Spectral gap of a quantum graph with eleven vertices and 19 wires

The wires are AG, AJ, AK, BC, BD, CF, CH, DG, EK, FI, GH, HJ, IK, JK of length 1; AB, BE, BI, DE, FG of length 2. The Hamiltonian is −d²/dx², with ψ continuous and outgoing slopes that add up to zero at each vertex, so λ₁ = 0. Bound the gap λ₂. How far does it rise when two vertices are merged?

Bounds are rounded outwards (lower ones down, upper ones up). Percentages and ratios come from the printed bounds.

No single cut disconnects the graph, so rearrangement compares it with a ring of the same length 24: λ₂ ≥ π²/144 ≥ 0.0685.

From above, take ψ linear on each wire, with A = −1, B = 3, C = −5, D = 5, E = 10, F = −7, G = −3, H = −5, I = −3, J = −3, K = 1.

wire | ℓ | ∫ψ′² | ∫ψ | ∫ψ²
AB | 2 | 8 | 2 | 14/3
AG | 1 | 4 | −2 | 13/3
AJ | 1 | 4 | −2 | 13/3
AK | 1 | 4 | 0 | 1/3
BC | 1 | 64 | −1 | 19/3
BD | 1 | 4 | 4 | 49/3
BE | 2 | 49/2 | 13 | 278/3
BI | 2 | 18 | 0 | 6
CF | 1 | 4 | −6 | 109/3
CH | 1 | 0 | −5 | 25
DE | 2 | 25/2 | 15 | 350/3
DG | 1 | 64 | 1 | 19/3
EK | 1 | 81 | 11/2 | 37
FG | 2 | 8 | −10 | 158/3
FI | 1 | 16 | −5 | 79/3
GH | 1 | 4 | −4 | 49/3
HJ | 1 | 4 | −4 | 49/3
IK | 1 | 16 | −1 | 7/3
JK | 1 | 16 | −1 | 7/3
all | 24 | 356 | −1/2 | 1418/3

With its mean removed, λ₂ ≤ 356/(1418/3 − (−1/2)²/24) = 11392/15125 ≤ 0.7532.

On all such functions, ∫ψ′² − 0.72∫ψ² has the diagonal (2.3, 1.58, 2.28, 1.54, 0.8, 1.54, 2.3, 2.28, 1.54, 2.28, 3.04) and the off-diagonals −1.12 for ℓ = 1 and −0.74 for ℓ = 2. Of its pivots 2.30, 1.34, 1.35, −0.044, 72.1, 1.07, 2.19, 1.27, 0.666, 0.691, 1.39, one is negative, so these functions' gap exceeds 0.72. The rest of a general ψ vanishes at the vertices, adds its energy without a cross term, and costs at least π²/4. By Cauchy–Schwarz, 1/λ₂ ≤ 1/0.72 + 4/π², so λ₂ ≥ 0.5573. Dividing the wires into equal elements, the same two arguments give:

length | nodes | lower | upper | width/upper | time
1 | 16 | 0.629 | 0.673 | 6.5% | 1 ms
1/2 | 40 | 0.636 | 0.647 | 1.7% | 2 ms
1/4 | 88 | 0.6378 | 0.6405 | 0.42% | 5 ms
1/8 | 184 | 0.63818 | 0.63883 | 0.10% | 30 ms

On a wire of length ℓ, a solution of energy k² is fixed by its end values, which allows an exact count. The number of levels below k² is Σ⌊kℓ/π⌋ plus the number of negative Gaussian pivots of the vertex matrix with diagonal Σ cot kℓ and off-diagonals −1/sin kℓ.

Here every kℓ is below π, so only the pivots count.

k | pivots, A to K | count
0.79893 | 2.89, 1.52, 1.64, −0.365, 18.8, 1.31, 2.43, 1.37, 0.551, 0.137, 0.0086 | 1
0.79894 | 2.89, 1.52, 1.64, −0.365, 18.8, 1.31, 2.43, 1.37, 0.551, 0.136, −0.0092 | 2

The count alone gives 0.638289 ≤ λ₂ ≤ 0.638306, and its lower bound is 9.3 times the first one.

Merging is one constraint, so the new gap lies between λ₂ and λ₃. The same count gives λ₃ ≤ 0.8154, and is repeated for eight of the 55 pairs, starting where the trial ψ differs most.

merged | trial ψ at its vertices | new λ₂ ≥ | new λ₂ ≤ | change of midpoint
E with F | 10, −7 | 0.77903 | 0.77904 | +22%
A with E | −1, 10 | 0.73972 | 0.73973 | +16%
D with G | 5, −3 | 0.74928 | 0.74929 | +17%
B with G | 3, −3 | 0.67796 | 0.67797 | +6.2%
A with C | −1, −5 | 0.64476 | 0.64477 | +1.0%
I with K | −3, 1 | 0.65413 | 0.65414 | +2.5%
B with K | 3, 1 | 0.64229 | 0.64230 | +0.63%
H with I | −5, −3 | 0.64064 | 0.64065 | +0.37%

Among these, the largest rise is 22%, for E with F.